Is the CCSD density matrix that of any state? Sulfur dioxide (SO₂) with O1–S–O2 at 150°, (6e, 6o)

The model geometry is C2v, with these bond lengths in Å: each S–O 1.45. Angle: O1–S–O2 119°. From there the angle O1–S–O2 is set to 150°. H is the Coulomb Hamiltonian of 6 electrons in the 6 natural orbitals of a ¹A₁ CASSCF/cc-pVDZ solution, with 13 inner orbitals (7 a₁, 2 b₁, 4 b₂) kept full. This finite model is defined by its integrals in double precision, and its lower bounds say nothing about the continuum.

Orbitals (C2v labels; main atomic weights):
1 (a₁): σ*(S–O); O 2p 62%, S 3s 14%
2 (b₂): nonbonding; O 2p 95%
3 (a₂): nonbonding π; O 2p 97%
4 (b₁): π*(S–O); S 3p 49%, O 2p 47%
5 (a₁): in-plane π*(S–O); O 2p 40%, S 3p 38%
6 (b₂): σ*(S–O); S 3p 55%, O 2p 17%, non-valence 15%

The determinant Φ with occupations |222000⟩ lies at −547.0999 hartree. E is H's lowest singlet eigenvalue, in millihartree (mEh) from there, and −E will be called the correlation energy. Which positivity conditions do the CCSD moments break, and does that take the CCSD energy below E?

Energy bounds are rounded outwards (lower ones down, upper ones up), and the Hartree–Fock, MP2, CCSD and CCSD(T) energies towards E. The bounds' gaps, and the percentages that follow, come from the printed numbers.

⟨H⟩ is linear in the one- and two-electron density matrices (the moments), so its minimum under conditions that every state obeys is a lower bound, here certified in interval arithmetic. The minimizing moments are called the optimum. With annihilators a, occupations n = a†a and their total N, ⟨B†B⟩ ≥ 0 for any linear combination B of monomials aa (D), a†a† (Q) or a†a (G). For aaa (T1) or a†aa (T2), the three-electron terms cancel in ⟨B†B + BB†⟩ ≥ 0. The moments are spin-invariant, and obey the sum rules ⟨X(N − 6)⟩ = ⟨XS_z⟩ = 0 for X = 1 or a†a.

Full CI (52 ¹A₁ functions) gives a state Ψ with the leading weights |222000⟩ 0.933, |211110⟩ 0.020, |220200⟩ 0.018, |202020⟩ 0.0083, |121101⟩ 0.0078, |112011⟩ 0.0063. Ψ proves E ≤ −117.908 and is numerically exact, so a lower bound's gap to that is its own slack. MP2, CCSD (iterated from the CISD amplitudes) and CCSD(T) are floating-point values for the same H, on the restricted Hartree–Fock solution that Φ relaxes to. Its HOMO–LUMO gap is 0.65 hartree. In mEh from Φ, it lies at −0.701, MP2 at −130.581, CCSD at −116.025 and CCSD(T) at −116.215.

The CCSD moments are symmetrized matrix elements between its left (Λ) and right states. They obey the sum rules and give its energy, but since the two states differ, squares need not be positive. Like the optima, they are uncertified. In this selection, n with no arrow counts both spins, and S is an orbital's spin.
rounded mean of | Ψ | CCSD | DQG+T1+T2 | DQG
n₁ | 1.976 | 1.977 | 1.975 | 1.974
n₂ | 1.953 | 1.956 | 1.952 | 1.949
n₃ | 1.931 | 1.935 | 1.930 | 1.925
n₄ | 0.071 | 0.067 | 0.072 | 0.077
n₅ | 0.048 | 0.045 | 0.049 | 0.052
n₆ | 0.021 | 0.020 | 0.021 | 0.023
a†₄↑a†₄↓a₃↓a₃↑ | −0.135 | −0.133 | −0.137 | −0.146
a†₅↑a†₅↓a₂↓a₂↑ | −0.095 | −0.092 | −0.098 | −0.100
a†₆↑a†₆↓a₁↓a₁↑ | −0.049 | −0.049 | −0.050 | −0.052
S₃·S₄ | −0.020 | −0.020 | −0.019 | −0.020
S₂·S₅ | −0.019 | −0.019 | −0.018 | −0.021

An eigenvalue is the least value of a condition's mean square over B with coefficients of norm 1. For the CCSD moments:
condition | eigenvalue | its operator B
D | −0.00025 | 0.70 a₅↓a₄↑ − 0.70 a₅↑a₄↓ + …
Q | −0.00029 | 0.98 a†₃↑a†₃↓ + 0.14 a†₄↑a†₄↓ − 0.11 a†₂↑a†₂↓ + …
G | −0.00027 | 0.96 a†₃↑a₄↓ + 0.26 a†₂↑a₅↓ − 0.13 a†₄↑a₃↓ + …
T1 | above −10⁻⁵ | –
T2 | −0.00040 | 0.47 n₄↑a₃↑ − 0.31 a†₅↑a₄↑a₂↑ + 0.31 n₄↓a₃↑ + 0.31 n₆↑a₃↑ + 0.26 n₆↓a₃↑ + …

CCSD violates D, for example on orbitals 2 [nonbonding], 3 [nonbonding π], 4 [π*(S–O)] and 5 [in-plane π*(S–O)]. Take B₁ = a₃↑a₂↑ and B₂ = a₅↑a₄↑.
rounded mean of | Ψ | CCSD
B₁†B₁ = n₂↑n₃↑ | 0.94715 | 0.94888
B₂†B₂ = n₄↑n₅↑ | 0.00531 | 0.00348
B₁†B₂ = a†₂↑a†₃↑a₅↑a₄↑ | −0.06172 | −0.05882
In the last column the cross term's size exceeds the Cauchy–Schwarz limit √(0.94888×0.00348) = 0.05746. For B = B₁ + 15B₂, ⟨B†B⟩ = 0.94888 + 225×0.00348 − 30×0.05882 = −0.03272, against 0.29030 in Ψ.

CCSD violates Q, for example on orbitals 2 [nonbonding], 3 [nonbonding π], 4 [π*(S–O)] and 5 [in-plane π*(S–O)]. Take B₁ = a†₄↑a†₅↑ and B₂ = a†₂↑a†₃↑.
rounded mean of | Ψ | CCSD
B₁†B₁ = (1−n₄↑)(1−n₅↑) = 1 − n₄↑ − n₅↑ + n₄↑n₅↑ | 0.94562 | 0.94737
B₂†B₂ = (1−n₂↑)(1−n₃↑) = 1 − n₂↑ − n₃↑ + n₂↑n₃↑ | 0.00527 | 0.00349
B₁†B₂ = a₅↑a₄↑a†₂↑a†₃↑ = a†₂↑a†₃↑a₅↑a₄↑ | −0.06172 | −0.05882
In the last column the cross term's size exceeds the Cauchy–Schwarz limit √(0.94737×0.00349) = 0.05750. For B = B₁ + 15B₂, ⟨B†B⟩ = 0.94737 + 225×0.00349 − 30×0.05882 = −0.03198, against 0.27977 in Ψ.

CCSD violates G, for example on orbitals 2 [nonbonding], 3 [nonbonding π], 4 [π*(S–O)] and 5 [in-plane π*(S–O)]. Take B₁ = a†₄↑a₃↓, B₂ = a†₃↑a₄↓ and B₃ = a†₂↑a₅↓.
rounded mean of | Ψ | CCSD
B₁†B₁ = n₃↓(1−n₄↑) = n₃↓ − n₃↓n₄↑ | 0.95030 | 0.95247
B₂†B₂ = (1−n₃↑)n₄↓ = n₄↓ − n₃↑n₄↓ | 0.02046 | 0.01871
B₃†B₃ = (1−n₂↑)n₅↓ = n₅↓ − n₂↑n₅↓ | 0.01030 | 0.00901
B₁†B₂ = a†₃↓a₄↑a†₃↑a₄↓ = −a†₃↑a†₃↓a₄↓a₄↑ | 0.13547 | 0.13304
B₁†B₃ = a†₃↓a₄↑a†₂↑a₅↓ = −a†₂↑a†₃↓a₅↓a₄↑ | −0.01817 | −0.01845
B₂†B₃ = a†₄↓a₃↑a†₂↑a₅↓ = −a†₂↑a†₄↓a₅↓a₃↑ | −0.00419 | −0.00436
For B = B₁ − 7B₂ − B₃, the last column gives ⟨B†B⟩ = 0.95247 + 49×0.01871 + 0.00901 − 14×0.13304 + 2×0.01845 − 14×0.00436 = −0.00843, against 0.04424 in Ψ.

The lower bounds L are:
conditions | L | gap over −E | seconds
DQ | −735.616 | 524% | 0.05
DQG | −121.663 | 3.2% | 0.08
DQG+T1 | −120.970 | 2.6% | 0.2
DQG+T1+T2 | −118.474 | 0.48% | 0.4
Each comes with an identity ⟨H⟩ − L = a sum of squares, which holds for any moments that obey the sum rules. Split by condition, the certificates found give, in mEh:
certificate | moments | D | Q | G | T1 | T2 | rounding | ⟨H⟩ − L
DQ | Ψ | 339.229 | 278.478 | – | – | – | 0.001 | 617.708
DQ | CCSD | 340.298 | 279.293 | – | – | – | 0.000 | 619.591
DQG | Ψ | 0.210 | 0.263 | 3.282 | – | – | 0.000 | 3.755
DQG | CCSD | 0.095 | 0.067 | 5.476 | – | – | 0.000 | 5.638
DQG+T1 | Ψ | 0.083 | 0.732 | 1.907 | 0.338 | – | 0.002 | 3.062
DQG+T1 | CCSD | −0.013 | −0.129 | 4.819 | 0.269 | – | −0.001 | 4.945
DQG+T1+T2 | Ψ | 0.000 | 0.000 | 0.104 | 0.006 | 0.456 | 0.000 | 0.566
DQG+T1+T2 | CCSD | 0.000 | 0.000 | 0.608 | 0.005 | 1.836 | 0.000 | 2.449

CCSD is at least 1.883 mEh above E (about 1.6% of −E), although no state has its moments. CCSD(T) is at least 1.693 mEh above E (about 1.4% of −E). DQG already shows that MP2 is below E, and DQG+T1+T2 puts it at least 12.107 mEh below (about 10% of −E).